Glauber dynamics of the Ising antiferromagnet on the anisotropic triangular lattice

Every site of the anisotropic triangular lattice (each site has 4 slanted bonds and 2 horizontal bonds) has a spin + or −. A configuration's weight has a factor 2/3 per slanted bond with equal spins and 3/5 per horizontal bond with equal spins. At rate 1 each site is redrawn given the rest. Bound the generator's least nonzero decay rate Δ, for all large periodic systems whose sides are multiples of 6 cells.

All bounds and ranges are rounded outwards (lower limits down, upper ones up). The percentage width comes from the printed bounds.

Dobrushin's bound. A one-site difference between two coupled copies heals at rate 1. It spreads to a neighbour no faster than its influence, the total variation by which it changes that neighbour's law. So Δ ≥ 1 − Σ influence. Throughout, outside neighbours are treated as independent, even if shared or adjacent, which only adds cases. A site's law, as one neighbour (the partner) changes, with one row for each value of its odds:
other neighbours | odds +:− without the partner | P(+) if the partner is +, − | influence (decimals rounded up)
slanted bond (largest only):
slanted +++, horizontal +− | 8:27 | 16/97, 4/13 | 180/1261
slanted +++, horizontal −− | 200:243 | 400/1129, 100/181 | 0.1982
slanted ++−, horizontal +− | 2:3 | 4/13, 1/2 | 5/26
slanted ++−, horizontal −− | 50:27 | 100/181, 25/34 | 1125/6154
slanted +−−, horizontal ++ | 27:50 | 9/34, 81/181 | 1125/6154
slanted +−−, horizontal +− | 3:2 | 1/2, 9/13 | 5/26
slanted −−−, horizontal ++ | 243:200 | 81/181, 729/1129 | 0.1982
slanted −−−, horizontal +− | 27:8 | 9/13, 81/97 | 180/1261
horizontal bond (largest only):
slanted ++++, horizontal − | 80:243 | 16/97, 400/1129 | 0.1894
slanted +++−, horizontal + | 4:15 | 4/29, 4/13 | 64/377
slanted +++−, horizontal − | 20:27 | 4/13, 100/181 | 576/2353
slanted ++−−, horizontal + | 3:5 | 9/34, 1/2 | 4/17
slanted ++−−, horizontal − | 5:3 | 1/2, 25/34 | 4/17
slanted +−−−, horizontal + | 27:20 | 81/181, 9/13 | 576/2353
slanted +−−−, horizontal − | 15:4 | 9/13, 25/29 | 64/377
slanted −−−−, horizontal + | 243:80 | 729/1129, 81/97 | 0.1894
With the largest influences rounded up, 1 − (4·0.1982 + 2·0.2448) is about −0.28, so it fails.

Pairs. Minus the generator is a sum H of projectors hₓ = 1 − (conditional average over site x), which commute unless adjacent, so H² ≥ H + Σ{h,h′} over bonds. Also {h,h′} ≥ −c(h + h′), with c the two sites' maximal correlation given the rest. The largest distinct values:
bond | their odds without each other | joint weights | c²
slanted | 200:243, 200:243 | [[40000,72900], [72900,59049]] | 0.03928
horizontal | 20:27, 20:27 | [[400,900], [900,729]] | 518400²/(1300·1629·1300·1629) = 0.0599
So the largest c on each bond equals the largest influence, and this gains nothing on Dobrushin.

Clusters. A semidefinite program shares the products in H² among the bonds and the connected sets of k sites, so that each set's Σb{h,h′} + Σah is ≥ 0 for every boundary. Then Δ ≥ 1 − Σa, summed over the sets that contain a site.
k | shapes | boundary cases | Δ ≥ (each a constant) | Δ ≥ (each a depends on the neighbours) | unknowns in the latter | seconds
2 | 2 | 133 | fails (≈ −0.28) | fails (≈ −0.17) | 44 | 0.08
3 | 4 | 2394 | 0.359 | 0.390 | 274 | 7
Without the positive products of non-neighbours, k = 3 gives 0.390.

Upper bound. Δ ≤ ⟨H²⟩/⟨H⟩ for any test function. Take Σεₓuₓ, with u = 1, −1 on +, − and ε having phases in multiples of π/3 whose differences have mean cosine −1/2 on slanted bonds and −1/2 on horizontal bonds (averaging over the pattern's symmetric images gives every such bond that mean). With dₓ = hₓuₓ, the ratio is 1 + 2Σ_bonds Re(ε*ε′)⟨dd′⟩/Σ_sites |ε|²⟨d²⟩. Each average lies between its extremes over all boundary conditions of a surrounding patch:
patch | ⟨d²⟩ | ⟨dd′⟩ slanted | ⟨dd′⟩ horizontal | Δ ≤
10 sites (0.03 s) | 0.677 to 0.87 | 0.114 to 0.157 | 0.149 to 0.196 | 0.567
14 sites (0.05 s) | 0.718 to 0.844 | 0.12 to 0.15 | 0.153 to 0.19 | 0.535
20 sites (1 s) | 0.804 to 0.832 | 0.128 to 0.142 | 0.163 to 0.181 | 0.497
Per cell, the last is 1 + (−2·0.128 − 0.163)/(0.832). So 0.390 ≤ Δ ≤ 0.497, a width of 22% of the upper bound.